The transverse-field Ising model on a triangular cupola, at Γ = 1

With Pauli matrices on 9 sites, H = C − Γ Σ Xᵢ and C = Σ J ZᵢZⱼ over 15 bonds:
J = 1 on 1–2, 1–6, 1–7, 2–3, 2–7, 3–4, 3–8, 4–5, 4–8, 5–6, 5–9, 6–9, 7–8, 7–9, 8–9
Bound the lowest energy E₀.

Bounds are rounded outwards (lower ones down, upper ones up), and the values g(b) are rounded down before they are summed. Errors come from the printed bounds.

C is least, −7, in 24 configurations, such as {1,3,5,7} down, which frustrates 1–7, 4–8, 6–9, 8–9. So −7 − 9×1 = −16 ≤ E₀ ≤ −9, the energy with every X = 1. Give each site half of its bonds' energy, of size at most ½Σ|J|. Xᵢ anticommutes with that, so E₀ ≥ −6×√(1² + 1.5²) − 3×√(1² + 2²) ≥ −17.525. That ignores frustration. Sharing out only 0.3C, and bounding the rest by C's minimum, E₀ ≥ −0.7×7 − 6×√(1² + 0.45²) − 3×√(1² + 0.6²) ≥ −14.979.

No off-diagonal element is positive, so E₀ ≥ min Hψ/ψ over configurations, for any ψ > 0 (Barta). Take ψ = r^(C/2) with r = 0.716. If flipping site i raises C by 2bᵢ, then Hψ/ψ = Σ g(bᵢ) with g(b) = −b/2 − 0.716ᵇ, which is at least −2.263 at b = 4, −1.868 at 3, −1.513 at 2, −1.216 at 1, −1 at 0, −0.897 at −1, −0.951 at −2, −1.225 at −3, −1.805 at −4. The worst configuration at each value of C:
C | configurations | down spins of the worst | Hψ/ψ
−7 | 24 | {1,3,5,7} | 3g(3) + g(2) + 3g(1) + 2g(0) ≥ −12.765
−5 | 60 | {3,5,7} | g(4) + 2g(3) + 2g(1) + 2g(0) + 2g(−1) ≥ −12.225
−3 | 76 | {1,3,5} | 3g(3) + 3g(1) + 3g(−2) ≥ −12.105
−1 | 102 | {1,3,7} | 2g(3) + g(2) + g(1) + g(0) + 2g(−1) + g(−2) + g(−3) ≥ −11.435
1 | 108 | {3,7} | g(4) + g(3) + g(1) + g(0) + 2g(−1) + g(−2) + 2g(−3) ≥ −11.542
3 | 68 | {1,3} | 2g(3) + g(1) + 2g(−1) + 2g(−2) + g(−3) + g(−4) ≥ −11.678
5 | 36 | {1,7} | g(2) + 2g(1) + g(−1) + 2g(−2) + 3g(−3) ≥ −10.419
7 | 24 | {1,2} | 2g(1) + g(0) + 2g(−1) + 2g(−3) + 2g(−4) ≥ −11.286
9 | 12 | {1} | g(3) + 2g(−1) + g(−2) + 3g(−3) + 2g(−4) ≥ −11.898
15 | 2 | {} | 6g(−3) + 3g(−4) ≥ −12.765
So Barta's bound is E₀ ≥ −12.765.

The eigenvector certifies −11.81891 ≤ E₀ ≤ −11.81890. It has mean X ≈ 0.78, and weight ≈ 0.41 on the 24 minima of C. Optimized Barta and Rayleigh bounds, with sizes counted after symmetry, and errors from that upper end relative to the 2.8189 that it gains below −9:
  log ψ ∝ C (1 parameter): −12.762 (33%) and −11.728 (3.2%)
  a weight per bond (4 parameters): −12.418 (21%) and −11.755 (2.3%)
  + ZᵢZⱼ at distance 2 (7 parameters): −11.993 (6.2%) and −11.8137 (0.18%)
  + all ZᵢZⱼ (8 parameters): −11.920 (3.6%) and −11.8165 (0.085%)
  + any function of each bᵢ (11 parameters): −11.879 (2.1%) and −11.8179 (0.035%)
Minimizing ⟨H⟩ subject only to ⟨O†O⟩ ≥ 0 needs no enumeration. It gives −12.312 (17%; 26 moments) with O spanned by 1 and single Paulis, −12.295 (17%; 59 moments) with bond ZZ too and −11.843 (0.85%; 374 moments, 0.2 s) with all bond strings.

The two simple lower bounds at other fields, each retuned, with wC shared out among the sites and the rest bounded by C's minimum:
Γ | w | anticommutation ≥ | r | Barta ≥ | E₀ ≤
0.25 | 0.1 | −9.01 | 0.51 | −8.05 | −7.68
3 | 0.95 | −30.94 | 0.8652 | −28.87 | −28.12
10 | 1 | −91.27 | 0.9531 | −90.66 | −90.36